Quantum free energy of scalar vibrations on a three-dimensional net with coordination 3, 4 and 7 at T = 1/8

The infinite net has sites A, B and C in each cell (r₁,r₂,r₃). The bonds are A–A(1,0,0), A–B, A–B(1,−1,0), A–C, A–C(0,0,−1), A–C(−1,−1,0), B–B(1,0,0) and their translates, where a bare letter means cell 0. Each site has one displacement u, with mass 2 on A and 1 on B, C. Bonds have energy ½κ(u − u′)², with κ = 1 on every bond. With ħ and Boltzmann's constant 1, bound W, the excess of the quantum over the classical free energy per mode.

Bounds are rounded outwards (lower ones down, upper ones up), and the gaps between them come from the printed numbers.

W is the mean of g = T ln(sinh y/y), y = 4√x, over the eigenvalues x = ω² of D, the matrix of force constants with each row divided by the mass of its site. As a sum of T ln(1 + x/ν²) over Matsubara frequencies ν, g(x) has derivatives of alternating sign. The absolute entries of D map the site weights (3, 5, 2) to (43/2, 36, 15), at most 15/2 times as much, so x ≤ 15/2.

Site A has two springs to mass 2 and five springs to mass 1, so Dᵢᵢ = 7/2 and (D²)ᵢᵢ = (7/2)² + 2×1/4 + 5×1/2 = 61/4.
Site B has two springs to mass 2 and two springs to mass 1, so Dᵢᵢ = 4 and (D²)ᵢᵢ = 4² + 2×1/2 + 2×1 = 19.
Site C has three springs to mass 2, so Dᵢᵢ = 3 and (D²)ᵢᵢ = 3² + 3×1/2 = 21/2.

For k = 0, 1, …, the moments mₖ = ⟨xᵏ⟩ begin 1, 7/2, 179/12, 573/8, 17843/48, 65157/32, 2227829/192, 8724443/128. The means of (15/2 − x)xᵏ begin 4, 34/3, 161/4, 3971/24, 12029/16, 176059/48.

A Gauss, Radau or Lobatto rule replaces the spectrum by a few weighted nodes with the same moments up to order K, fixing none, one or both ends of x's range as nodes. The others are the roots of a polynomial that is orthogonal under the weight which vanishes at those ends. The rule integrates a Hermite interpolant of g, whose remainder has one sign, so rules with a node at 0 give lower bounds and the others upper bounds.
K = 1: Lobatto gives (8/15) g(0) + (7/15) g(15/2), so W ≥ 0.458.
   Gauss gives g(7/2), so W ≤ 0.598.
K = 2: Radau gives (32/179) g(0) + (147/179) g(179/42), so W ≥ 0.559.
   Radau gives (6/7) g(17/6) + (1/7) g(15/2) ≈ 0.4428 + 0.1405, so W ≤ 0.584.
K = 3: Lobatto gives 0.1078 g(0) + 0.8082 g(483/136) + 0.08396 g(15/2) ≈ 0 + 0.4874 + 0.0826, so W ≥ 0.5700.
   Gauss, from the roots of 192x² − 1398x + 2029, gives 0.54290 g(2.0016) + 0.45710 g(5.2797) ≈ 0.2194 + 0.3588, so W ≤ 0.5782.
K = 4: Radau, from the roots of 4058x² − 33501x + 59734, gives 0.05043 g(0) + 0.6126 g(2.605) + 0.336995 g(5.65042) ≈ 0 + 0.29848 + 0.27646, so W ≥ 0.5749.
   Radau, from the roots of 4688x² − 29616x + 36739, gives 0.42120 g(1.6956) + 0.54034 g(4.6218) + 0.038462 g(15/2) ≈ 0.15085 + 0.38867 + 0.03783, so W ≤ 0.5774.
K = 5: Lobatto, from the roots of 73478x² − 535923x + 830590, gives 0.03308 g(0) + 0.5142 g(2.234) + 0.42794 g(5.0594) + 0.02481 g(15/2) ≈ 0 + 0.22479 + 0.32669 + 0.02440, so W ≥ 0.5758.
   Gauss, from the roots of 2582x³ − 28443x² + 89902x − 75318, gives 0.27285 g(1.3295) + 0.519715 g(3.6120) + 0.207435 g(6.0744) ≈ 0.0815 + 0.3171 + 0.1783, so W ≤ 0.5769.
K = 6: Radau, from the roots of 2811872x³ − 34486198x² + 126890707x − 133704938, gives 0.01949 g(0) + 0.380950 g(1.82152) + 0.4504687 g(4.144805) + 0.149089 g(6.29818) ≈ 0 + 0.143773 + 0.301428 + 0.131178, so W ≥ 0.57637.
   Radau, from the roots of 3296888x³ − 32262092x² + 89169928x − 64385227, gives 0.200938 g(1.1321) + 0.487397 g(3.1139) + 0.297228 g(5.5396) + 0.0144374 g(15/2) ≈ 0.05311 + 0.26875 + 0.24072 + 0.01420, so W ≤ 0.57678.

Gaps are relative to the last row's midpoint, W ≈ 0.577, and some odd K are skipped.
K | W ≥ | W ≤ | gap/W
6 | 0.57637 | 0.57678 | 0.071%
7 | 0.57650 | 0.57669 | 0.033%
8 | 0.576585 | 0.576666 | 0.014%
10 | 0.576623 | 0.576643 | 0.0035%
12 | 0.5766325 | 0.5766373 | 0.00083%
14 | 0.5766346 | 0.5766359 | 0.00023%
16 | 0.57663513 | 0.57663547 | 5.9×10⁻⁵%
These rules and 16 exact moments took 0.2 s. The Wigner–Kirkwood series begins 7/6 − 358/135 + 12224/945 − 163136/2025 ≈ −69.11, with growing terms. At K = 8, knowing only x ≤ 15 gives W ≤ 0.576679, and having no ceiling W ≤ 0.576689, which multiply the gap by 1.2 and 1.3.

The derivatives of √x and ln x alternate too, so the K = 16 rules put the zero-point energy per mode at 0.90580 ≤ ⟨ω⟩/2 ≤ 0.90595. For the classical free energy T⟨ln(ω/T)⟩ they give only the upper bound 0.3293, since the lower rule has a node at ω = 0.